A spin-4 Bose gas with collision energies 0, 0, 1, 8, 6: bounds for all particle numbers

N bosons of spin f = 4 share one spatial mode, so each has 9 states. With n_F the number of pairs of total spin F = 0, 2, 4, 6, 8,
H = n₄ + 8 n₆ + 6 n₈.
Bound the ground-state energy E_N for every N, and the energy per pair e = lim 2E_N/N².

After allowing for any numerical error, bounds are rounded outwards (lower ones down, upper ones up), and the certificate's constant and x_F terms down. Gaps and percentages come from the printed numbers.

The energy per pair is linear in the fractions x_F of pairs with each F, and any condensate bounds it from above. In one Zeeman state the x_F are squared Clebsch–Gordan coefficients, and the energies are about 6 for |4⟩, 6.933 for |3⟩, 4.936 for |2⟩, 4.226 for |1⟩ and 4.062 for |0⟩. The lowest has x = (1/9, 100/693, 162/1001, 20/99, 490/1287). Among all superpositions of two Zeeman states, the following have the two lowest interior minima. The state √p |4⟩ + √(1 − p) |−4⟩ has 6 p² + 6 (1 − p)² + (4196/6435) p(1 − p), which is 20354/6435 ≤ 3.164 at p = 1/2. The state √p |1⟩ + √(1 − p) |−1⟩ has at most 4.2265 p² + 4.2265 (1 − p)² + 6.0261 p(1 − p), which is at most 3.620 at p = 1/2. A search over all 9 amplitudes finds nothing below the best of these, so e ≤ 3.164, with x ≈ (0.111, 0.283, 0.098, 0.008, 0.500).

For k = 1, …, 8, the rank-k multipole's square, N + 2 Σ R_k(F) n_F with the 6j symbol R_k(F) = 9{4 4 F; 4 4 k}, isn't negative. So G_k = Σ R_k(F) x_F ≥ −1/(N − 1), which tends to 0. Minimizing over the x_F under such conditions bounds e from below. Start from e ≥ 0 at x₀ = 1, and each time impose the violated one that gains most. Bounds come from the unrounded minima.
1. G₁ = (−20 x₀ − 17 x₂ − 10 x₄ + x₆ + 16 x₈)/20 is −1 there. Imposing G₁ ≥ 0 gives e ≥ 2.923, at x₄ = 8/13 and x₈ = 5/13. In its place, G₃ (which was −1.0) would give 0.313, G₅ (which was −1.0) would give no gain and G₇ (which was −1.0) would give no gain.
2. G₅ = (−572 x₀ + 247 x₂ − 166 x₄ + 241 x₆ + 16 x₈)/572 is −0.168 there. Imposing G₅ ≥ 0 gives e ≥ 2.995, at x₂ = 16/77, x₄ = 32/91 and x₈ = 63/143. In its place, G₄ (which was −0.11) would give 2.994.
3. G₄ = (2002 x₀ − 299 x₂ − 467 x₄ + 721 x₆ + 196 x₈)/2002 is −0.0699 there. Imposing G₄ ≥ 0 gives e ≥ 3.050, at x₀ ≈ 0.047, x₂ ≈ 0.242, x₄ ≈ 0.243 and x₈ ≈ 0.468.
All 8 now hold. As Σ x_F = 1,
x₄ + 8 x₆ + 6 x₈ ≥ 3.0499 + 3.581 G₁ + 0.2592 G₅ + 0.7903 G₄ + 4.3772 x₆,
so for every N, 3.0499 N(N − 1) − 4.6305 N ≤ 2E_N ≤ (20354/6435) N(N − 1). This certificate is rounded. The unrounded one, which isn't printed, proves the stronger 3.050.

Unrounded, the best condensate has G₁ = 0, G₂ ≈ 0.51, G₃ = 0, G₄ ≈ 0.098, G₅ = 0, G₆ ≈ 0.0056, G₇ = 0, G₈ ≈ 0.26. With its energy rounded up to 3.164, the excess of 0.1141 over 3.0499 comes from the certificate's terms (multiplier times value in the unrounded state), led by 0.7903·0.0979 for G₄ (68%) and 4.3772·0.00808 for x₆ (31%). The other 1% is rounding.

Any q of the bosons have at least the q-particle ground energy, so that energy per pair also bounds e. It can be taken for the plain H, or after subtracting the best multiples of the G_k.
q | levels | e ≥, plain | e ≥, with G_k | gap | time
2 | 5 | 0.000 | 3.050 | 7.1% | 1 ms
3 | 13 | 0.999 | 3.051 | 7.0% | 0.1 s
4 | 33 | 2.019 | 3.107 | 3.5% | 0.3 s
6 | 151 | 2.455 | 3.142 | 1.4% | 0.3 s
8 | 526 | 2.649 | 3.147 | 1.1% | 1 s
Gaps are shares of 43/9 − 3.164, the gain over the mean pair energy. So 3.147 ≤ e ≤ 3.164, with the lower bound from the row q = 8, whose own certificate isn't printed. With the energy capped at that upper bound, the linear program proves that the optimal condensate has 0.037 ≤ x₀ and a spin per boson, √(20 G₁), of at most 0.80.

At finite N, the bounds on E_N are:
N | ≥ (same certificate) | ≥ (linear program at this N) | ≤ (diagonalization) | ≤ (condensate)
6 | 31.8 | 32.4 | 36.9 | 47.5
8 | 66.8 | 67.1 | 74.2 | 88.6
9 | 88.9 | 89.0 | 99.4 | 113.9
12 | 173.5 | 173.5 | 186.9 | 208.8
16 | 328.9 | 328.9 | 350.2 | 379.6